Bounds on the spread of a π₃ hole in 2-borylthiophene

2-Borylthiophene, C₄H₅BS, is the planar ring S–C(BH₂)–CH–CH–CH, numbered 1 to 5 in that order, with B6 on C2. The ring atoms lie on a circle in the yz plane, with z pointing from its centre to S1 and numbers increasing from +z towards +y, and outside bonds are radial (120° angles within substituents). It has S1–C2 = 1.74, C2–C3 = 1.41, C3–C4 = 1.41, C4–C5 = 1.39, C5–S1 = 1.71, C2–B6 = 1.52, B–H = 1.19 and C–H = 1.09 Å. Ĥ is the Coulomb Hamiltonian of 6 π electrons (44 more are frozen) in 6 orbitals: π₁² π₂² π₃² of Hartree–Fock (RHF) in cc-pVDZ, and the 3 virtual π combinations closest to the STO-3G space. Its rounded integrals define a finite-basis problem, not the continuum one. Energies are in eV, with totals counted from E(RHF) = −576.578 Eh. The Fock levels are π₁ −14.31 (31% on S1), π₂ −9.46 (53% on S1), π₃ −9.19 (38% on C2), π₄ 3.64 (40% on B6), π₅ 7.81 (31% on B6) and π₆ 10.29 (30% on C3). Percentages are uncertified weights of orbitals on atoms and, below, of vectors in excitations i → a of the RHF determinant (only the largest are listed).

ψ is the lowest of 175 ¹A′ states (in Cs). An electron is suddenly removed from π₃. Bound the probability F(t) that the ion is left less than t above ψ, from k Lanczos steps on the normalized hole state. Their diagonal and off-diagonal elements a_k and b_k are fixed by its first 2k energy moments (ψ comes from an untimed, verified diagonalization). Bounds are rounded outwards. Widths are taken from the printed bounds; other table entries, intermediate steps and diagnostics use unrounded values.

The π₃ spin orbital has occupation 0.9646, and its hole spreads over 210 ²A″ states with mean a₁ = 9.829, against Koopmans' 9.19. The variance, b₁² = 2.848², is 31% π₁ π₃ → π₄, 14% π₁ π₃ → π₅ and 10% π₃² → π₆. By Cantelli, F(6) ≤ 2.848²/(2.848² + 3.829²) ≈ 0.357 and F(18) ≥ 8.171²/(2.848² + 8.171²) ≈ 0.891.

With a₂ = 22.284 and b₂ = 5.315, the orthonormal polynomials at t = 12 are p₁ = 2.171/2.848 = 0.7623 and p₂ = (−10.284×0.7623 − 2.848)/5.315 = −2.0108. So a line at 12 can hold at most 1/(1 + 0.7623² + 2.0108²) ≈ 0.178. It does so when the Lanczos matrix is extended to 3×3 with the diagonal element 12 − 5.315×0.7623/(−2.0108) ≈ 14.0, which gives the rounded weights 0.7953 at 8.8, 0.1778 at 12 and 0.0270 at 25.3. By the Chebyshev–Markov–Stieltjes inequalities, its weight below t, without and with that line, encloses the true one: F(12) is in [0.795, 0.974]. No gap is needed.

The chain goes on with (a, b) = (27.1, 8.4), (32.5, 12.2), …, and 32 steps take 6 ms. The table bounds F(t), and its last row the most that any cell of a fine partition of the energy axis can hold:
t | k = 1 | k = 2 | k = 4 | k = 8 | k = 16 | k = 32
6 | [0, 0.357] | [0, 0.064] | [0, 0.004] | [0, 0.001] | [0, 0.001] | [0, 0.001]
8 | [0, 0.709] | [0, 0.354] | [0, 0.045] | [0, 0.002] | [0, 0.001] | [0, 0.001]
9 | [0, 0.923] | [0, 0.893] | [0, 0.791] | [0, 0.241] | [0, 0.163] | [0, 0.001]
10 | [0.003, 1] | [0.283, 0.970] | [0.802, 0.942] | [0.919, 0.930] | [0.928, 0.929] | [0.928, 0.929]
11 | [0.144, 1] | [0.654, 0.972] | [0.893, 0.944] | [0.924, 0.931] | [0.928, 0.929] | [0.928, 0.929]
12 | [0.367, 1] | [0.795, 0.974] | [0.912, 0.946] | [0.926, 0.932] | [0.928, 0.929] | [0.928, 0.929]
14 | [0.682, 1] | [0.886, 0.978] | [0.924, 0.954] | [0.926, 0.945] | [0.928, 0.930] | [0.928, 0.929]
18 | [0.891, 1] | [0.931, 0.990] | [0.933, 0.986] | [0.946, 0.976] | [0.956, 0.966] | [0.959, 0.961]
any one line | ≤ 1 | ≤ 0.97 | ≤ 0.94 | ≤ 0.93 | ≤ 0.84 | ≤ 0.47

Diagonalization (uncertified) finds the main lines 0.47 at 9.05 (45% π₃ hole), 0.46 at 9.16 (45% π₃ hole), 0.025 at 15.08 (67% π₂ π₃ → π₄) and 0.012 at 19.71 (19% π₃² → π₅). At k = 32, the moments prove that no state of the ion holds half of the π₃ hole, so the orbital picture fails for it.

For each hole, the same bounds on F at a window's two ends bound the weight in it:
hole | occupation | a₁ | b₁ | k | heaviest Ritz line | window | weight in it
π₁ | 0.988 | 14.52 | 2.91 | 32 | 0.674 at 12.71 | 11 to 15 | [0.674, 0.675]
π₂ | 0.984 | 9.76 | 2.86 | 32 | 0.474 at 9.05 | 7 to 11 | [0.944, 0.945]
π₃ | 0.965 | 9.83 | 2.85 | 32 | 0.467 at 9.05 | 7 to 11 | [0.928, 0.929]